The one-dimensional soft-Coulomb model of H₃

Three electrons on a continuous line repel by w(r) = 1/√(r² + 1), in atomic units. Fixed nuclei of charges 1, 1 and 1 at x = −2, −0.5 and 2 attract each with v(x) = −1/√((x + 2)² + 1) − 1/√((x + 0.5)² + 1) − 1/√((x − 2)² + 1). E is the lowest quartet. Nuclear repulsion is not included.

Bounds, including those on v and orbital energies, are rounded outwards (lower ones down, upper ones up). Gaps come from the printed numbers.

Cutting the line at ±16 with Neumann conditions can only lower E, and v ≥ −0.192 outside. With one, two or three electrons out there, their repulsion dropped and the rest bounded as below, the energy is at least −2.644 − 0.192 = −2.836, −1.687 − 2 × 0.192 = −2.071 or −3 × 0.192 = −0.576. So a lower bound for |x| < 16 holds on the whole line, up to −2.836.

At the nuclei, v(−2) = −1 − 1/√3.25 − 1/√17 = −1.797, v(−0.5) = −1/√3.25 − 1 − 1/√7.25 = −1.926 and v(2) = −1/√17 − 1/√7.25 − 1 = −1.614. Inside the cuts, orbitals 1 to 7 have energies of at least −1.687, −1.319, −0.971, −0.648, −0.472, −0.348, −0.271. Dropping w gives E ≥ −1.687 − 1.319 − 0.971 = −3.977.

A preliminary trial state gives E ≤ −2.93. Bazley's inequality w ≥ P[P(w + c)⁻¹P]⁻¹P − c holds for any projection P and shift c > 0. If P keeps the orbital products with energy under the cutoff −2.93 + 3c, all others stay at or above −2.93, and a finite matrix gives the bound. Projected singly, the pairs in the orbitals (1,2,3), even or odd under exchange, would trade means for harmonic means:
pair | number | ⟨w⟩ | 1/⟨1/(w + 0.02)⟩ − 0.02
(1,2) odd | 1 | 0.503 − 0.114 ≈ 0.389 | 0.341
(1,3) odd | 1 | 0.463 − 0.065 ≈ 0.398 | 0.344
(2,3) odd | 1 | 0.457 − 0.123 ≈ 0.334 | 0.262
First order is about −3.977 + 0.389 + 0.398 + 0.334 ≈ −2.856. The cutoff −2.87 keeps 17 quartets and gives −2.967. The best trial state's main configurations in the first eight orbitals have these uncertified weights.
orbitals | energy | in that matrix's lowest state | in the best trial state
(1,2,3) | −1.687 − 1.319 − 0.971 = −3.977 | 0.8707 | 0.8442
(1,2,5) | −1.687 − 1.319 − 0.472 = −3.478 | 0.0795 | 0.0906
(1,3,4) | −1.687 − 0.971 − 0.648 = −3.306 | 0.0473 | 0.0591
(1,2,4) | −1.687 − 1.319 − 0.648 = −3.654 | 0.0009 | 0.0011
(2,3,4) | −1.319 − 0.971 − 0.648 = −2.938 | 0.0004 | 0.0006
(1,2,7) | −1.687 − 1.319 − 0.271 = −3.277 | 0.0003 | 0.0005
(2,3,5) | −1.319 − 0.971 − 0.472 = −2.762 | left out | 0.0005
all others | – | 0.0009 | 0.0034

Rayleigh–Ritz with walls at ±16 gives upper bounds, and gaps are relative to w's effect, 1.04.
c | cutoff | Neumann states | lower | upper | gap | time
0.02 | −2.87 | 17 | −2.967 | −2.935 | 3.1% | 90 ms
0.2 | −2.33 | 46 | −2.948 | −2.936 | 1.2% | 80 ms
0.5 | −1.43 | 184 | −2.9417 | −2.9388 | 0.28% | 0.11 s
1 | 0.07 | 750 | −2.94022 | −2.93959 | 0.061% | 0.89 s
So −2.94022 ≤ E ≤ −2.93959. The trial state has ⟨Σw⟩ ≈ 0.945 and largest natural occupations 0.999, 0.995, 0.995, 0.005, with 1.108, 0.785 and 1.107 electrons nearest to x = −2, −0.5 and 2.

Moving the three nuclei gives:
spacings | nuclear repulsion | that plus E
0.5, 1.5 | w(0.5) + w(1.5) + w(2) = 1.8963 | [−1.29543, −1.29447]
1, 2 | w(1) + w(2) + w(3) = 1.4705 | [−1.5917, −1.5898]
1.5, 2.5 | w(1.5) + w(2.5) + w(4) = 1.168626 | [−1.77160, −1.77096]
2, 3 | w(2) + w(3) + w(5) = 0.9596 | [−1.8762, −1.8750]
3, 4 | w(3) + w(4) + w(7) = 0.7002 | [−1.96815, −1.96771]
The total falls at each step outwards.